Relaxation of a shock in a biased exclusion process with up to 2 particles a site

A particle hops from a site with a to a neighbour with b at rate u(a)v(b) times 9/10 to the right and 1/10 to the left, where u(1…2) = 2, 1 and v(0…1) = 3, 2. Detailed balance makes minus the generator similar to a symmetric H = Σhᵢ on the infinite chain. Bound Δ, the infimum of its positive spectrum over finite changes to the empty chain, the full chain and the kink that is empty on the left and full on the right.

All bounds are rounded outwards (lower ones down, upper ones up). The percentage width comes from the printed bounds, as does the percentage after “more than”, which is rounded up.

By occupations, minus the generator has these nonzero blocks on one bond:
01 10: [[3,−3], [−27,27]]/5, eigenvalues 0, 6
02 11 20: [[3,−3,0], [−36,40,−4], [0,−27,27]]/10, characteristic polynomial x(20x² − 140x + 213), eigenvalues 0, (35 − 4√10)/10, (35 + 4√10)/10
12 21: [[1,−1], [−9,9]]/5, eigenvalues 0, 2
The largest eigenvalue of any block is at most 6. The slowest blocks on two bonds are
001 010 100: [[3,−3,0], [−27,30,−3], [0,−27,27]]/5, eigenvalues 0, 21/5, 39/5
002 011 020 101 110 200: [[3,−3,0,0,0,0], [−36,46,−4,−6,0,0], [0,−27,30,0,−3,0], [0,−54,0,60,−6,0], [0,0,−36,−54,94,−4], [0,0,0,0,−27,27]]/10, eigenvalues 0, 2.08, 2.62, 4.09, 6.67, …
012 021 102 111 120 201 210: [[8,−2,−6,0,0,0,0], [−18,21,0,−3,0,0,0], [−54,0,57,−3,0,0,0], [0,−36,−36,80,−4,−4,0], [0,0,0,−27,29,0,−2], [0,0,0,−27,0,33,−6], [0,0,0,0,−18,−54,72]]/10, eigenvalues 0, 1.94, 2.34, 2.95, 5.92, …
022 112 121 202 211 220: [[3,−3,0,0,0,0], [−36,42,−2,−4,0,0], [0,−18,20,0,−2,0], [0,−27,0,30,−3,0], [0,0,−18,−36,58,−4], [0,0,0,0,−27,27]]/10, eigenvalues 0, 1.60, 2.32, 2.63, 4.90, …
122 212 221: [[1,−1,0], [−9,10,−1], [0,−9,9]]/5, eigenvalues 0, 7/5, 13/5

Upper bounds. A lone particle or hole has the band w(1 − (3/5)cos k), with w = 6 or 2, so Δ ≤ 4/5. A kink's sector has exactly one zero mode, so by min–max the second level of any truncation is at least Δ. The configurations …00122…, …001022…, …002122…, …0010022…, …0011122…, …0022122… give [[8,−6,−2,0,0,0], [−54,63,0,−6,−3,0], [−18,0,23,0,−3,−2], [0,−54,0,63,0,0], [0,−36,−36,0,88,0], [0,0,−18,0,0,23]]/10, whose lowest level is about 0.0208 and whose second is at most 1.75. A droplet, a few particles in the empty chain or holes in the full one, has no zero mode, so its first level counts. It is taken up to translation, at k = 0. Keeping more and more configurations:
sector of | configurations kept | Δ ≤ | seconds, including any abandoned larger truncations
…0022… | 5, 19, 147 | 2.42, 1.30, 0.919 | 0.7
…00122… | 6, 22, 164 | 1.75, 1.17, 0.901 | 0.7
…00200… | 3, 5, 9, 15, 31 | 2.32, 2.30, 2.30, 2.30, 2.30 | 0.04
…002100… | 8, 19, 53, 134, 526 | 2.65, 2.57, 2.57, 2.57, 2.57 | 1
…22022… | 3, 5, 9, 15, 31 | 1.79, 1.70, 1.65, 1.63, 1.61 | 0.05
…220122… | 8, 19, 53, 134, 526 | 2.20, 2.15, 2.15, 2.15, 2.15 | 1

Lower bounds. Let εₘ be the least nonzero level of m consecutive terms with open ends. Terms more than 1 apart commute, so their products are ≥ 0, and ‖h‖ ≤ 6. Squaring the block and adding its translates, as Knabe did, then gives Δ ≥ (mεₘ − 6)/(m − 1), which no length below makes positive. Gosset and Mozgunov's weights j(m + 1 − j) on the terms give (28/27)(ε₆ − 9/14) at m = 6. More flexibly, a semidefinite program makes Σᵢⱼhᵢhⱼ/(m − |i − j|) − γΣhᵢ/m + Y⊗1 − 1⊗Y ≥ 0 on the block, where Y acts on the excited states of m − 1 terms, within each class of strings that they connect. Over all translates Y cancels and only distant products are missing, so H² ≥ γH and Δ ≥ γ.
m | largest matrix | εₘ ≥ | particles in it | Gosset–Mozgunov | unknowns in Y | γ | seconds
2 | 7 | 7/5 | 5 | none | 5 | 0.799999 | 0.03
3 | 19 | 1.151 | 7 | none | – | not run | <0.01
4 | 51 | 1.029 | 9 | none | – | not run | 0.02
5 | 141 | 0.9607 | 11 | 0.113 | – | not run | 0.06
6 | 393 | 0.9188 | 13 | 0.286 | – | not run | 0.5

At m = 2, setting Y = 0 costs under 0.1% of γ.

So 0.799999 ≤ Δ ≤ 4/5, a width of under 0.001% of the upper bound. No kink or droplet has a positive level more than 0.00013% below the lower of the lone particle's and hole's bands.